Josephson array at offset charge 1/3 on the tetragonal lattice: moment bootstrap

On the infinite tetragonal lattice (square layers directly above one another), each site has a phase θ and an integer charge n = −i∂/∂θ. A site has 4 in-plane bonds and 2 interlayer bonds. With ν = n − 1/3 and θ_ij = θ_i − θ_j,
H = ½ Σ ν_i² − (1/8) Σ_in-plane cos θ_ij − (1/32) Σ_interlayer cos θ_ij.
Bound the ground-state energy per site, e.

Bounds and proved ranges are rounded outwards (lower ends down, upper ends up). Gaps come from the rounded bounds.

A first lower bound is an uncertainty relation. Let C + iS = (1/8) Σ_in-plane exp i(θ − θ_j) + (1/32) Σ_interlayer exp i(θ − θ_j) around a site, so that C² + S² ≤ 81/256. For A = ν − i(2/3)S, A†A ≥ 0 reads ν² ≥ (2/3)C − (4/9)S². A site's energy is at least ½ν² − ½C ≥ (2/9)C² − (1/6)C − 9/128, so e ≥ −13/128. Using instead ν² ≥ 1/9 and C ≤ 9/16 gives −65/288.

Trial states give the upper bounds 0.0252 from a mean-field product with ⟨n⟩ = 0.24 and |⟨exp iθ⟩| = 0.58; 0.0219 from a product of clusters of 4 sites.

The bootstrap works with the moments of a large periodic lattice's ground state, which stays a ground state when averaged over the space group, complex conjugation and the global phase. Let 1 be a neighbour of site 0 across an in-plane bond and 2 be a neighbour across an interlayer bond, with a prime for another such neighbour, and average over the choices. Products are Weyl-ordered. Then
e = ½⟨ν²⟩ − ¼⟨cos(θ₀ − θ₁)⟩ − (1/32)⟨cos(θ₀ − θ₂)⟩.
Minimizing this under constraints that the ground state obeys gives a lower bound. For any operators O, the matrix ⟨O†O′⟩ is positive (positivity), and ⟨[H, O]⟩ = 0 (stationarity). As no O can lower the energy, the matrix G(O, O′) = ½⟨O†[H, O′] + O′†[H, O]⟩ is positive too (stability). For example,
⟨[H, ν₀ exp i(θ₀ − θ₁)]⟩ = −1/16 − (3/16)⟨cos(θ₁ − θ₁′)⟩ − (1/32)⟨cos(θ₁ − θ₂)⟩ − ⟨ν₀ν₁ cos(θ₀ − θ₁)⟩ + ⟨ν₀² cos(θ₀ − θ₁)⟩ + (1/16)⟨cos(2θ₀ − 2θ₁)⟩ + (3/16)⟨cos(2θ₀ − θ₁ − θ₁′)⟩ + (1/32)⟨cos(2θ₀ − θ₁ − θ₂)⟩ = 0
⟨[H, ν₀ exp i(θ₀ − θ₂)]⟩ = −1/64 − ¼⟨cos(θ₁ − θ₂)⟩ − (1/64)⟨cos(θ₂ − θ₂′)⟩ − ⟨ν₀ν₂ cos(θ₀ − θ₂)⟩ + ⟨ν₀² cos(θ₀ − θ₂)⟩ + (1/64)⟨cos(2θ₀ − 2θ₂)⟩ + ¼⟨cos(2θ₀ − θ₁ − θ₂)⟩ + (1/64)⟨cos(2θ₀ − θ₂ − θ₂′)⟩ = 0
G(exp(iθ), exp(iθ)) = 1/2 + ⟨ν⟩
G(exp(−iθ), exp(−iθ)) = 1/2 − ⟨ν⟩
G(exp i(θ₀ − θ₁), exp i(θ₀ − θ₁)) = 1

The first rung is positivity for the operators 1, ν₀, and ν_j and exp ±iθ_0j for the 6 neighbours j of site 0. Later rungs add stationarity and stability, which grow with the moments in use, and these groups of operators (not counting any that the first rung has):
phases (25 operators): exp iθ within two steps
far (78 operators): ν and exp iθ_ij on bonds with an end within one step
two-step (66 operators): exp iθ_ik for two-step paths ijk that contain site 0
doubles (102 operators): exp 2iθ_ij on bonds at site 0, and exp ±i(θ_ji + θ_jk) for paths ijk that contain site 0
kicks (76 operators): exp iθ_i times 1, ν_i, ν_j or exp iθ_ij, and adjoints, on the same bonds
currents (24 operators): ν_i exp ±iθ_ij there
integers: ⟨O†N(N − 1)O′⟩ is positive for phase factors O, as N = n₀ or n₀ + n_j is a whole number
Each dual certificate is checked in interval arithmetic. Its residual is controlled by a priori bounds from ⟨ν²⟩ ≤ 0.68, which holds because e is at most the energy of n = 0.

Each row keeps the earlier constraints. Where there was a choice, the first column shows the gap that each candidate would leave, and the best was taken. Gaps to 0.0219 are relative to the best trial state's gain over the state n = 0, which is 1/18 − 0.0219 ≈ 0.0337.
gap if added | added | moments | largest matrix | e ≥ | gap | seconds (other candidates excluded)
– | first rung | 27 | 20 | −0.0731 | 282% | 0.01
phases 282%, far 269%, two-step 223%, doubles 213%, kicks 172%, currents 173%, integers 225%, stationarity 282%, stability 282% | kicks | 104 | 38 | −0.0362 | 172% | 0.06
phases 172%, far 172%, two-step 170%, doubles 172%, currents 172%, integers 88%, stationarity 168%, stability 172% | integers | 189 | 38 | −0.0078 | 88% | 0.1
phases 88%, far 88%, two-step 87%, doubles 88%, currents 81%, stationarity 82%, stability 88% | currents | 193 | 44 | −0.0053 | 81% | 0.1
phases 81%, far 72%, two-step 61%, doubles 76%, stationarity 77%, stability 81% | two-step | 809 | 110 | 0.0014 | 61% | 0.8
phases 61%, far 58%, doubles 58%, stationarity 59%, stability 61% | doubles | 1332 | 212 | 0.0023 | 58% | 6
phases 58%, far 55%, stationarity 55%, stability 58% | stationarity | 1332 | 212 | 0.0035 | 55% | 6
phases 55%, far 50%, stability 55% | far | 1889 | 290 | 0.0049 | 50% | 16
phases 50%, stability 50% | phases | 1889 | 290 | 0.0049 | 50% | 17
– | stability | 2063 | 290 | 0.0049 | 50% | 17
The last rung has 85 stationarity equations. Its gap is 138% without integers, 74% without currents, 61% without two-step, 55% without stationarity, 55% without doubles, 55% without far and still 50% without any one of kicks, phases or stability.

Some optimal moments of the first and last rungs follow. They are uncertified, and quantities at an optimum use their unrounded values. Extremizing a moment on the last rung, with the energy held below the best trial state's, proves a range for it. A dash marks a first-rung moment that isn't in e, or a range that wasn't calculated.
moment | first rung | last rung | proved range
⟨ν⟩ | – | −0.10 | −0.28 to 0.14
⟨ν²⟩ | 0.10 | 0.24 | 0.15 to 0.32
⟨cos(θ₀ − θ₁)⟩ | 0.44 | 0.41 | 0.21 to 0.50
⟨cos(θ₀ − θ₂)⟩ | 0.410 | 0.358 | –
⟨ν₀ν₁⟩ | – | −0.028 | –
⟨cos(2θ₀ − 2θ₁)⟩ | – | 0.021 | –
The mean charge ⟨n⟩ = ⟨ν⟩ + 1/3 is strictly between 0 and 1, which excludes a Mott insulator of integer filling. In all, 0.0049 ≤ e ≤ 0.0219.

With kicks, integers, currents, two-step and doubles added, at other Josephson couplings:
factor | e ≥ | trial state's e | ⟨ν⟩
1/4 | 0.054497 | 0.054553 | −0.3335 to −0.3312
1/2 | 0.0485 | 0.0516 | −0.34 to −0.14
2 | −0.138 | −0.102 | −0.29 to 0.26
4 | −0.488 | −0.449 | −0.28 to 0.28